Zero-point isotope shift between ²⁰²Hg³⁵Cl and ²⁰²Hg³⁷Cl

The ²Σ⁺ state of ²⁰²Hg³⁵Cl, not rotating and with electron spin ignored, is modelled in cm⁻¹ on the whole line by

H = −2.0416 d²/dx² + V, V = 7110y² + 500y³ − 100y⁴ − 200y⁵, y = 1 − e⁻ˣ < 1.

Here x = 1.9(r − 2.455) for a bond length r in Å, and the reduced mass 29.808 u gives the kinetic coefficient K = 2.0416. V was fitted to B3LYP/def2-TZVPP energies from 2.22 to 2.87 Å (rms error 0.6 cm⁻¹ about its unrounded minimum) and made to keep a single well outside that range; the rounded numbers define H.

For ²⁰²Hg³⁷Cl (reduced mass 31.2469 u) V is the same and K = 1.94759. With E(K) the lowest eigenvalue, bound Δ = E(2.0416) − E(1.94759), and the rms spread of r in ²⁰²Hg³⁵Cl. All claims are about this model, not about experiment.

Bounds, including derived ones and any figure marked "at least", are rounded outwards (lower ones down, upper ones up). Percentages of Δ come from the printed bounds, and ⟨V⟩ is the printed upper bound less the kinetic energy.

Sturm's theorem gives V ≥ 6716.7(y + 0.00094)² − 0.106, a Morse curve, so at each K used below

E(K) ≥ 1.00094√(6716.7K) − K/4 − 0.106.

This is 116.59 for ²⁰²Hg³⁵Cl and 113.88 for ²⁰²Hg³⁷Cl. The state exp(−px − be⁻ˣ) has kinetic energy Kp/2. For ²⁰²Hg³⁵Cl, p = 58.55 and b = 59 give 59.76784 and ⟨V⟩ ≈ 60.21280, so E ≤ 119.98064, with energy variance 0.9124. For ²⁰²Hg³⁷Cl, p = 59.95 and b = 60.4 give 58.37901 and ⟨V⟩ ≈ 58.81806, so E ≤ 117.19707, with energy variance 0.8439. From V ≥ 6700y², the next levels are at least 346.2 and 338.3. Temple's inequality subtracts 0.9124/226.22 and 0.8439/221.10, leaving the lower bounds 119.97659 and 117.19324.

Subtracting gives −0.7 ≤ Δ ≤ 6.2 with the Morse bound, which does not even fix the sign. But H is linear in K, so E(K) is concave, and the slope Δ/0.09401 lies between those of chords reaching a distance h further out on either side, to fictitious masses. Errors in E are then multiplied by 0.09401/h, while curvature costs more as h grows. With h = 1, the Morse formula gives E(3.0416) ≥ 142.19 and E(0.94759) ≥ 79.51, so

(142.19 − 119.98064)/1 ≤ Δ/0.09401 ≤ (117.19707 − 79.51)/1, or 2.0 ≤ Δ ≤ 3.6.

The table repeats this with three grades of bound on E, each also calculated at the fictitious masses. The last multiplies the trial state by a sextic in y (7 ms per mass), which gives [119.9794136, 119.9794137] and [117.1959016, 117.1959017] for the two real ones.

Δ from | Morse | Temple | Temple, 7 functions
subtraction | [−0.7, 6.2] | [2.7795, 2.7874] | [2.7835119, 2.7835121]
h = 1 | [2.0, 3.6] | [2.47, 3.33] | [2.47, 3.33]
h = 0.3 | [1.5, 3.9] | [2.65, 2.94] | [2.65, 2.94]
h = 0.08 | [−1.4, 6.7] | [2.71, 2.86] | [2.72, 2.85]
h = 0.02 | [−14, 19] | [2.72, 2.85] | [2.744, 2.825]
h = 0.004 | [−78, 81] | [2.65, 2.91] | [2.749, 2.819]

With the Morse bound, chords at h = 1 narrow the width from 248% of Δ to 57%. With Temple's, subtraction (0.28% of Δ) beats the best chords (4.7%, at h = 0.02). With 7 functions, subtraction (7.2×10⁻⁶% of Δ) beats the best chords (2.5%, at h = 0.004). The table's best ends give 2.7835119 ≤ Δ ≤ 2.7835121 cm⁻¹. The harmonic rule √7110·(√2.0416 − √1.94759) = 2.806607 is too high by at least 0.023; less the Morse term 0.09401/4 it is 2.783105, too low by at least 0.00040.

The slope dE/dK is ⟨−d²/dx²⟩. Chords to K = 2.0416 ± 0.002, with 11 functions, put it between 29.2537 and 29.2682, so Heisenberg's inequality gives Var x ≥ 1/(4·29.2682). In the other direction, the sum rule Σₙ(Eₙ − E₀)|x₀ₙ|² = 2.0416 gives Var x ≤ 2.0416/(E₁ − E₀). From V ≥ 6760(y + 0.005)² − 4, E₂ ≥ 573, and Lehmann's method with 10 functions proves E₁ − E₀ ≥ 237.18. Dividing by the scale 1.9 Å⁻¹, the rms spread of r in ²⁰²Hg³⁵Cl lies in [4.864, 4.884] pm. A grid solution has 4.874 pm, with 0.75% of the sum rule beyond n = 1 (both uncertified). The harmonic value 4.8446 pm is too low by at least 0.019 pm.

Gaps and ratios use the printed bounds unless stated. Intermediate decimals and uncertified values are each rounded from full precision.